The dipole moment μ_y of HOP from density matrices under an energy cap

HOP lies in the yz plane, with z pointing from O to P and H on the +y side. It has O–H = 0.97 Å, O–P = 1.64 Å and ∠HOP = 112°. Ĥ is the Coulomb Hamiltonian of 10 electrons (14 more are frozen) in 8 orbitals: 7a′² 8a′² 2a″² 9a′² 10a′² of Hartree–Fock (RHF) in cc-pVDZ, and the 3 virtual combinations closest to the STO-3G space. Its rounded integrals define a finite-basis problem, not the continuum one. Energies are in mEh, with totals counted from E(RHF) = −416.108 Eh. The Fock levels are 7a′ −802 (46% on O), 8a′ −654 (69% on O), 2a″ −551 (90% on O), 9a′ −522 (60% on P), 10a′ −285 (94% on P), 3a″ 107 (90% on P), 11a′ 380 (64% on P) and 12a′ 557 (55% on H). Percentages are uncertified weights of orbitals on atoms and, below, of vectors in excitations i → a of the RHF determinant (only the largest are listed).

ψ is the lowest of 616 ¹A′ states (in Cs), and A is the dipole moment μ_y, Σqy over all charges q, about the centre of nuclear charge (in D). Operators are projected on these states. Enclose ⟨A⟩ in ψ by semidefinite programs over the 616 elements of the one- and two-electron density matrices, given the electron number N, the spin S and an upper bound U on the energy. Bounds are rounded outwards. Widths are taken from the printed bounds; other table entries, intermediate steps and diagnostics use unrounded values.

The one-electron matrix of A has the rounded eigenvalues −4.45, −2.92, 0.06, 0.1, 0.18, 0.21, 0.78, 3.22, and the frozen electrons add 1.30. Filling the unrounded ones from either end with 5 pairs gives A₋ = −12.8 ≤ A ≤ A₊ = 10.3. Shell by shell, RHF gives 1.2979 (frozen electrons) − 2×0.2854 (7a′) − 2×0.2081 (8a′) + 2×0.1026 (2a″) + 2×0.4511 (9a′) + 2×0.1021 (10a′) ≈ 1.622. Every state has ⟨O†O⟩ ≥ 0 for O ~ aa (D), a†a† (Q) and a†a (G), and ⟨O†O + OO†⟩ ≥ 0 for aaa (T1). For O ~ a†a that keep its spin and spatial symmetry, the eigenstate ψ also obeys 16 Brillouin equations ⟨[Ĥ, O]⟩ = 0 (B) and, being the lowest, stability, ⟨[O†, [Ĥ, O]]⟩ ≥ 0 (St). So ⟨A⟩ lies between the extremes of A over all density matrices that pass these tests and have ⟨Ĥ⟩ ≤ U; no gap is needed. With U = −57.04, from full CI, verified dual solutions give these intervals, whose widths are in units of 0.0789, the distance from RHF's 1.6224 to the uncertified true 1.5435:
conditions | largest block | seconds | energy ≥ | ⟨A⟩ | width
D and occupations ≤ 2 | 24 | 0.89 | −5826 | [−12.8, 10.3] | 290
DQ | 24 | 1.4 | −574 | [−8.1, 5.9] | 180
DQG | 40 | 3.4 | −66.4 | [0.8, 2.2] | 18
DQG + B | 40 | 3.0 | −66.4 | [1.20, 1.78] | 7.4
DQG + T1 | 94 | 13 | −62.0 | [1.02, 2.00] | 12
DQG + T1 + B | 94 | 12 | −62.0 | [1.31, 1.71] | 5.1

B removes 59% of the DQG width. It cannot raise the energy bound, since the relaxed set is closed under orbital rotations. T1 takes the distance from that bound to U from 9.36 to 4.96, for which a square-root law predicts a width of 1.4×√(4.96/9.36) ≈ 1.0; it is 0.98. Keeping occupations between 0 and 2, DQG + B gives [1.16, 1.82] without D, [0.7, 2.2] without Q and [−5.8, 4.1] without G.

On states of this N and S, with the squares O†O sorted by O's spin, the DQG certificates read, with rounded multipliers, A − 0.8 ⪰ 0.0380(U − Ĥ) + squares, whose mean in ψ includes 62% from singlet G, 17% from triplet G and 12% from singlet Q; and 2.2 − A ⪰ 0.0346(U − Ĥ) + squares, whose mean in ψ includes 55% from singlet G, 24% from triplet G and 11% from singlet Q. DQG's extreme one-electron density matrices (uncertified) differ most in:
element | of A | at the minimum | in ψ | at the maximum
8a′–12a′ | 1.36 | −0.087 | −0.006 | 0.065
10a′–11a′ | 0.52 | −0.050 | 0.012 | 0.085
8a′–11a′ | 0.8 | −0.081 | −0.029 | 0.034
10a′–12a′ | 0.56 | −0.066 | −0.006 | 0.041
The minimum has |⟨[Ĥ, O]⟩| = 160 for the rotation of 8a′ into 12a′, and a violated doublet T1 condition, led by a(7a′) a(11a′) a(9a′). The maximum has |⟨[Ĥ, O]⟩| = 140 for the rotation of 8a′ into 12a′, and a violated doublet T1 condition, led by a(7a′) a(11a′) a(3a″).

Looser caps give these intervals, beside the extremes over genuine states under the same cap:
cap U | all ¹A′ states (uncertified) | DQG | DQG + B | DQG + B + St
none | – | [−12.8, 10.3] | [−10.0, 6.6] | [−6.6, 4.6]
0 (RHF) | [−0.2, 3.2] | [−0.5, 3.4] | [0.5, 2.3] | [0.5, 2.3]
−53.9 (CISD) | [1.15, 1.92] | [0.7, 2.3] | [1.15, 1.82] | [1.15, 1.82]
−57.04 (full CI) | [1.533, 1.554] | [0.8, 2.2] | [1.20, 1.78] | [1.20, 1.78]

Under the RHF cap, DQG + B gives a narrower interval than perfect knowledge of which density matrices belong to states would. With no cap, B and St leave 48% of DQG's interval, and B alone 72%. Every interval contains the RHF value, 1.622, so the direction of the correlation shift is not decided. ⟨A⟩ is positive, as DQG is the first to prove.